Two-electron density-matrix bounds for triplet ClCB with C–Cl at 2 Å, (6e, 5o)

The model geometry, chosen for the triplet, is linear, with these bond lengths in Å: B–C 1.36; C–Cl 1.63. From there C–Cl is set to 2 Å, the pieces moving rigidly. H is the Coulomb Hamiltonian of 6 electrons in the 5 natural orbitals of a ³B₁ CASSCF/cc-pVDZ solution, with 11 inner orbitals (7 a₁, 2 b₁, 2 b₂) kept full. This finite model is defined by its integrals in double precision, and its lower bounds say nothing about the continuum.

Orbitals (C2v labels; main atomic weights):
1 (b₂): mixed π; Cl 3p 50%, C 2p 28%
2 (a₁): σ(C–Cl); Cl 3p 55%, C 2p 30%
3 (a₁): σ on B; B 2s 50%, B 2p 48%
4 (b₁): π(B–C); C 2p 61%, B 2p 36%
5 (a₁): σ*(C–Cl); Cl 3p 42%, C 2p 34%

The determinant Φ with occupations |22110⟩ and unpaired spins up lies at −521.8264 hartree. E is H's lowest triplet eigenvalue, in millihartree (mEh) from there, and −E will be called the correlation energy. How closely does each positivity condition bound E, and what does it forbid?

Energy bounds are rounded outwards (lower ones down, upper ones up). The gaps and percentages that follow come from the printed numbers, and are rounded up where marked ≤.

⟨H⟩ is linear in the one- and two-electron density matrices (the moments), so its minimum under conditions that every state obeys is a lower bound, here certified in interval arithmetic. The minimizing moments are called the optimum. With annihilators a, occupations n = a†a and their total N, ⟨B†B⟩ ≥ 0 for any linear combination B of monomials aa (D), a†a† (Q) or a†a (G). With S_z = S = 1, the sum rules are ⟨X(N↑ − 4)⟩ = ⟨X(N↓ − 2)⟩ = ⟨XS₊⟩ = 0 for X = 1 or a†a. They fix 6 ↑↑, 8 ↑↓ and 1 ↓↓ electron pairs, and 0, 3 and 3 hole pairs. The 165 distinct moments fill blocks of these sizes.
operators | A₁ | A₂ | B₁ | B₂
D, Q, ΔS_z = 0 | 11 | 2 | 6 | 6
D, Q, ΔS_z = ±1 | 3 | 1 | 3 | 3
G, ΔS_z = 0 | 22 | 4 | 12 | 12
G, ΔS_z = ±1 | 11 | 2 | 6 | 6

H couples Φ by V = 155 mEh to a function with occupations |20112⟩ that lies Δ = 846 above it, so those two alone reach about Δ/2 − √(V² + Δ²/4) = −28. Full CI (12 ³B₁ functions) gives a state Ψ with the leading weights |22110⟩ 0.9637, |20112⟩ 0.0312, |21111⟩ 0.0035, |02112⟩ 0.0007, |20211⟩ 0.0005, |21012⟩ 0.0004 and occupations 1.998, 1.933, 1.000, 1.000, 0.069. Ψ proves E ≤ −29.8545 and is numerically exact, so a lower bound's gap to that is its own slack. Among cheaper upper bounds, CISD (11 functions) gives −29.8536, with excitations counted by orbital occupations.

In the ladder, Pauli caps each spin orbital at one electron. An eigenvalue is the least value of a condition's mean square over B with coefficients of norm 1, and the last column has those below −10⁻⁵ of the next two conditions, at each optimum.
conditions | E ≥ | gap | gap over −E | seconds | eigenvalues
D | −1506 | 1476.1455 | 4944% | 0.03 | Q −2.0, G −6.5
D+Pauli | −975 | 945.1455 | 3166% | 0.03 | Q −1.0, G −4.0
DQ | −37.82 | 7.9655 | 27% | 0.05 | G −0.076
DG | −30.844 | 0.9895 | 3.3% | 0.08 | Q −0.021
DQG | −29.8546 | 0.0001 | ≤ 0.00034% | 0.1 | –

D alone lets orbital 3 [σ on B] hold 3.00 electrons, and Pauli closes 36% of the D gap.

The D+Pauli optimum violates Q, for example on orbitals 3 [σ on B] and 4 [π(B–C)]. For B = a†₃↓a†₄↑, B†B = (1−n₃↓)(1−n₄↑) = 1 − n₃↓ − n₄↑ + n₃↓n₄↑ has the mean 0.003 in Ψ, but −0.980 in that optimum. In all, Q closes 99.2% of the D+Pauli gap. Imposing this inequality alone gives E ≥ −854, or 13% of the gain from Q. All of Q on these 2 orbitals gives E ≥ −684, or 31% of that gain.

The DQ optimum violates G, for example on orbitals 1 [mixed π] and 4 [π(B–C)]. For B = a†₄↑a₁↓, B†B = n₁↓(1−n₄↑) = n₁↓ − n₁↓n₄↑ has the mean 0.003 in Ψ, but −0.017 in that optimum. In all, G closes 99.999% of the DQ gap. Imposing this inequality alone gives E ≥ −37.31, or 6.4% of the gain from G. All of G on these 2 orbitals gives E ≥ −36.87, or 12% of that gain.

The DG optimum violates Q, for example on orbitals 1 [mixed π], 2 [σ(C–Cl)] and 5 [σ*(C–Cl)]. Take B₁ = a†₅↑a†₅↓, B₂ = a†₂↑a†₂↓ and B₃ = a†₁↑a†₁↓.
rounded mean of | Ψ | DG
B₁†B₁ = (1−n₅↑)(1−n₅↓) = 1 − n₅↑ − n₅↓ + n₅↑n₅↓ | 0.964 | 0.959
B₂†B₂ = (1−n₂↑)(1−n₂↓) = 1 − n₂↑ − n₂↓ + n₂↑n₂↓ | 0.032 | 0.029
B₃†B₃ = (1−n₁↑)(1−n₁↓) = 1 − n₁↑ − n₁↓ + n₁↑n₁↓ | 0.001 | 0.002
B₁†B₂ = a₅↓a₅↑a†₂↑a†₂↓ = a†₂↑a†₂↓a₅↓a₅↑ | −0.173 | −0.175
B₁†B₃ = a₅↓a₅↑a†₁↑a†₁↓ = a†₁↑a†₁↓a₅↓a₅↑ | −0.026 | −0.063
B₂†B₃ = a₂↓a₂↑a†₁↑a†₁↓ = a†₁↑a†₁↓a₂↓a₂↑ | 0.005 | −0.006
For B = B₁ + 3B₂ + 3B₃, the last column gives ⟨B†B⟩ = 0.959 + 9×0.029 + 9×0.002 − 6×0.175 − 6×0.063 − 18×0.006 = −0.298, against 0.157 in Ψ. In all, Q closes 99.99% of the DG gap. Imposing this 3×3 block alone gives E ≥ −30.139, or 71% of the gain from Q. All of Q on these 3 orbitals gives E ≥ −29.9354, or 92% of that gain.

The optima's moments, here and above, are uncertified. In this selection, n with no arrow counts both spins, and S is an orbital's spin.
rounded mean of | Ψ | DQG | DQ
n₁ | 1.998 | 1.998 | 1.860
n₂ | 1.933 | 1.933 | 1.905
n₃ | 1.000 | 1.000 | 1.005
n₄ | 1.000 | 1.000 | 1.125
n₅ | 0.069 | 0.069 | 0.106
a†₅↑a†₅↓a₂↓a₂↑ | −0.173 | −0.173 | −0.210
a†₅↑a†₅↓a₁↓a₁↑ | −0.026 | −0.026 | −0.038
a†₂↑a†₂↓a₁↓a₁↑ | 0.005 | 0.005 | 0.009
S₃·S₄ | 0.248 | 0.248 | 0.214

So −29.8546 ≤ E ≤ −29.8545.